Blume–Emery–Griffiths model on the hyperkagome lattice, with J₁, J₂′, K₁ and D

The infinite hyperkagome lattice has sites (1,−1,−1), (2,0,−1), (−1,1,−1), (1,0,0), (0,1,0), (−1,2,0), (−1,−1,1), (0,0,1), (2,2,1), (0,−1,2), (2,1,2), (1,2,2), repeated with periods (4,0,0), (0,4,0) and (0,0,4), with metric R² = x² + y² + z². Each site has a spin S = 0 or ±1, and H = Σ J SᵢSⱼ + Σ K Sᵢ²Sⱼ² + Σ D Sᵢ², counting each pair once, with couplings labelled by symmetry class.

class | R² | example | pairs per site
1 | 2 | (1,0,0) to (0,1,0) | 2
2′ | 6 | (1,0,0) to (−1,−1,1) | 1

Bound the ground-state energy per site, E₀, for (J₁, J₂′, K₁, D) = (3, −1, 1, 2), (−4, 3, 1, 4), (3, 1, 2, 1) and (4, −2, −1, −1).

With spatial averages Q = ⟨S²⟩, C = ⟨SᵢSⱼ⟩ and X = ⟨Sᵢ²Sⱼ²⟩, the energy per site is E = 2J₁C₁ + J₂′C₂′ + 2K₁X₁ + DQ. An inequality that holds in every state of a small cluster can be averaged over all the cluster's symmetry images. That makes it a linear constraint on these moments in any configuration, periodic or not. Below, a, b, c, … are the values on a cluster's sites, in order, and brackets give the classes of their pairs. Each step adds a constraint that the last optimum violates, and minimizes E again. The steps were picked from a wider search, with the final certificate known.

For (3, −1, 1, 2), E = 2Q + 6C₁ − C₂′ + 2X₁. Term by term, E ≥ −7 at the moments (Q, C₁, C₂′, X₁) = (0, −1, 1, 0).
On the pair a (1,0,0), b (−1,−1,1) [in class 2′], the integer N = a−b has ⟨N⟩ = 0 and ⟨N²⟩ = 2Q − 2C₂′, so N(N−1) ≥ 0 gives L₁ = Q − C₂′ ≥ 0. It was −1 at the last optimum; now linear programming gives E ≥ −6 at (0, −1, 0, 0).
On (1,0,0), (0,1,0) [in class 1], ab + a²b² ≥ 0 in all 3² states, so L₂ = C₁ + X₁ ≥ 0. It was −1; now E ≥ −4 at (0, −1, 0, 1).
On the sites of L₂, b² − a²b² ≥ 0 in all 3² states, so L₃ = Q − X₁ ≥ 0. It was −1; now E ≥ −3 at (1, −1, 1, 1).
On the equilateral triangle a (1,0,0), b (0,1,0), c (0,0,1) [all pairs in class 1], 2a² + 2b² + 2c² + 3ab + 3ac + 3bc − a²b² − a²c² − b²c² ≥ 0 in all 3³ states, so L₄ = 2Q + 3C₁ − X₁ ≥ 0. It was −2; now E ≥ −1 at (1, −1/2, 1, 1/2).
On the sites of L₂, −a² − b² + a²b² ≥ −1 in all 3² states, so L₅ = 1 − 2Q + X₁ ≥ 0. It was −1/2; now E ≥ −2/3 at (2/3, −1/3, 2/3, 1/3).
The certificate is E + 2/3 = L₁ + (5/2)L₂ + (7/6)L₄ + (2/3)L₅, in which no term is negative. From above, a search of periodic cells suggests S = −1 where 2x + 3y + z ≡ 0, 1, 6 mod 8; S = +1 for 2, 4, 5; otherwise S = 0 (24-site cell). Per cell SᵢSⱼ sums to −16 over 48 and 12 over 24 pairs, and the moments are (2/3, −1/3, 1/2, 1/3), so −2/3 ≤ E₀ ≤ −1/2. The gap, 1/6, comes from L₁ = 1/6. The search did not close it.
Relative to the ordering energy (a uniformly random configuration’s energy minus this one’s), 20/9 + 1/2 = 49/18, the gap went 239%, 202%, 129%, 92%, 18%, 6.1%, and dropping one constraint widens it to 18% (L₁), 37% (L₂), 92% (L₄) or 18% (L₅). The simpler choice of S = 0 everywhere has moments (0, 0, 0, 0), so the certificate's nonzero term is L₅ = 1, and it lies (2/3)·1 = 2/3 above the lower bound.

For (−4, 3, 1, 4), E = 4Q − 8C₁ + 3C₂′ + 2X₁. With L₁ to L₅, E ≥ −11 at (0, 1, −1, 0).
On the sites of L₂, (b−a)(b−a−1) ≥ 0 gives L₆ = Q − C₁ ≥ 0. It was −1; now E ≥ −5 at (1/2, 1/2, −1, 0).
On the sites of L₂, −ab + a²b² ≥ 0 in all 3² states, so L₇ = −C₁ + X₁ ≥ 0. It was −1/2, but (1, 1, −1, 1) still reaches −5.
On (1,−1,−1), (1,0,0), (0,1,0) [ab, bc in class 1; ac in 2′], (a−2b+c)(a−2b+c−1) ≥ 0 gives L₈ = 3Q − 4C₁ + C₂′ ≥ 0. It was −2; now E ≥ −9/5 at (3/5, 1/5, −1, 1/5).
On the sites of L₁, a² + b² + 2ab ≥ 0 in all 3² states, so L₉ = Q + C₂′ ≥ 0. It was −2/5; now E ≥ −4/3 at (2/3, 1/3, −2/3, 1/3).
On the sites of L₈, a² + 2b² + c² − 2ab + 2ac − 2bc − a²b² − b²c² ≥ 0 in all 3³ states, so L₁₀ = 2Q − 2C₁ + C₂′ − X₁ ≥ 0. It was −1/3; now E ≥ −3/5 at (3/5, 1/5, −3/5, 1/5).
On the sites of L₈, a² + c² − ab + 2ac − bc ≥ 0 in all 3³ states, so L₁₁ = Q − C₁ + C₂′ ≥ 0. It was −1/5; now E ≥ −1/3 at (2/3, 1/3, −1/3, 1/3).
The certificate is E + 1/3 = (1/3)L₅ + (10/3)L₇ + (5/3)L₁₀ + (4/3)L₁₁. Take S = −1 at (2,2,1), (3,3,1), (1,2,2), (0,3,2); S = +1 at (1,0,0), (0,1,0), (2,0,3), (3,1,3); otherwise S = 0, with periods (4,0,0), (0,4,0), (0,0,4) (12-site cell). Per cell SᵢSⱼ sums to 8 over 24 and −4 over 12 pairs, which matches the optimum, so E₀ = −1/3.
Relative to the ordering energy, 32/9 + 1/3 = 35/9, the gap went 274%, 120%, 120%, 38%, 26%, 6.9%, 0, and dropping one constraint reopens it to 4.3% (L₅), 21% (L₇), 11% (L₁₀) or 6.9% (L₁₁). For general couplings the multipliers are (J₂′ − 2J₁ − 2K₁ − 2D)/3 on L₅, (4K₁ + D − 2J₁ − 2J₂′)/3 on L₇, (−4J₁ − J₂′ − 4K₁ − D)/3 on L₁₀ and (4J₁ + 4J₂′ + 4K₁ + D)/3 on L₁₁. Varying J₂′ alone, the proof holds for 2 ≤ J₂′ ≤ 8. Below 2 the structure is beaten by S = +1 everywhere, with moments (1, 1, 1, 1).

For (3, 1, 2, 1), E = Q + 6C₁ + C₂′ + 4X₁. With L₁ to L₁₁, E ≥ −2/3 at (2/3, −1/3, −2/3, 1/3).
On the sites of L₈, a² + 2b² + c² + 2ab + 2ac + 2bc − a²b² − b²c² ≥ 0 in all 3³ states, so L₁₂ = 2Q + 2C₁ + C₂′ − X₁ ≥ 0. It was −1/3; now E ≥ −2/5 at (3/5, −1/5, −3/5, 1/5).
On the sites of L₈, a² + c² + ab + 2ac + bc ≥ 0 in all 3³ states, so L₁₃ = Q + C₁ + C₂′ ≥ 0. It was −1/5; now E ≥ −1/3 at (2/3, −1/3, −1/3, 1/3).
The certificate is E + 1/3 = 4L₂ + (1/3)L₄ + (1/3)L₅ + L₁₃. Take S = −1 at (0,1,0), (3,3,1), (1,2,2), (2,0,3); S = +1 at (3,2,0), (0,0,1), (2,1,2), (1,3,3); otherwise S = 0, with periods (4,0,0), (0,4,0), (0,0,4) (12-site cell). Per cell SᵢSⱼ sums to −8 over 24 and −4 over 12 pairs, which matches the optimum, so E₀ = −1/3.
Relative to the ordering energy, 22/9 + 1/3 = 25/9, the gap went 12%, 2.4%, 0, and dropping one constraint reopens it to 48% (L₂), 6.0% (L₅) or 2.4% (L₁₃). Dropping just L₄ costs nothing. As C₂′ = −1/3 − (1/2)L₂ − (1/6)L₄ + (1/3)L₅ + L₁₃, any configuration within ε of E₀ has −1/3 − (1/2)ε ≤ C₂′ ≤ −1/3 + ε.

For (4, −2, −1, −1), E = −Q + 8C₁ − 2C₂′ − 2X₁. With L₁ to L₁₃, E ≥ −23/3 at (1, −1/3, 1, 1).
The certificate is E + 23/3 = (8/3)L₄ + (2/3)L₅ + 5(1 − Q) + 2(1 − C₂′). Take S = −1 where 2x + y ≡ 0, 3 mod 4; otherwise S = +1 (12-site cell). Per cell SᵢSⱼ sums to −8 over 24 and 12 over 12 pairs, which matches the optimum, so E₀ = −23/3.
Relative to the ordering energy, −14/9 + 23/3 = 55/9, dropping one constraint reopens the gap to 87% (L₄) or 5.5% (L₅). For general couplings the multipliers are 2J₁/3 on L₄, (2J₁ + 6K₁)/3 on L₅, −4K₁ − D on (1 − Q) and −J₂′ on (1 − C₂′). Varying K₁ alone, the proof holds for −4/3 ≤ K₁ ≤ 1/4.

The searches whose results were kept took 0.2 s.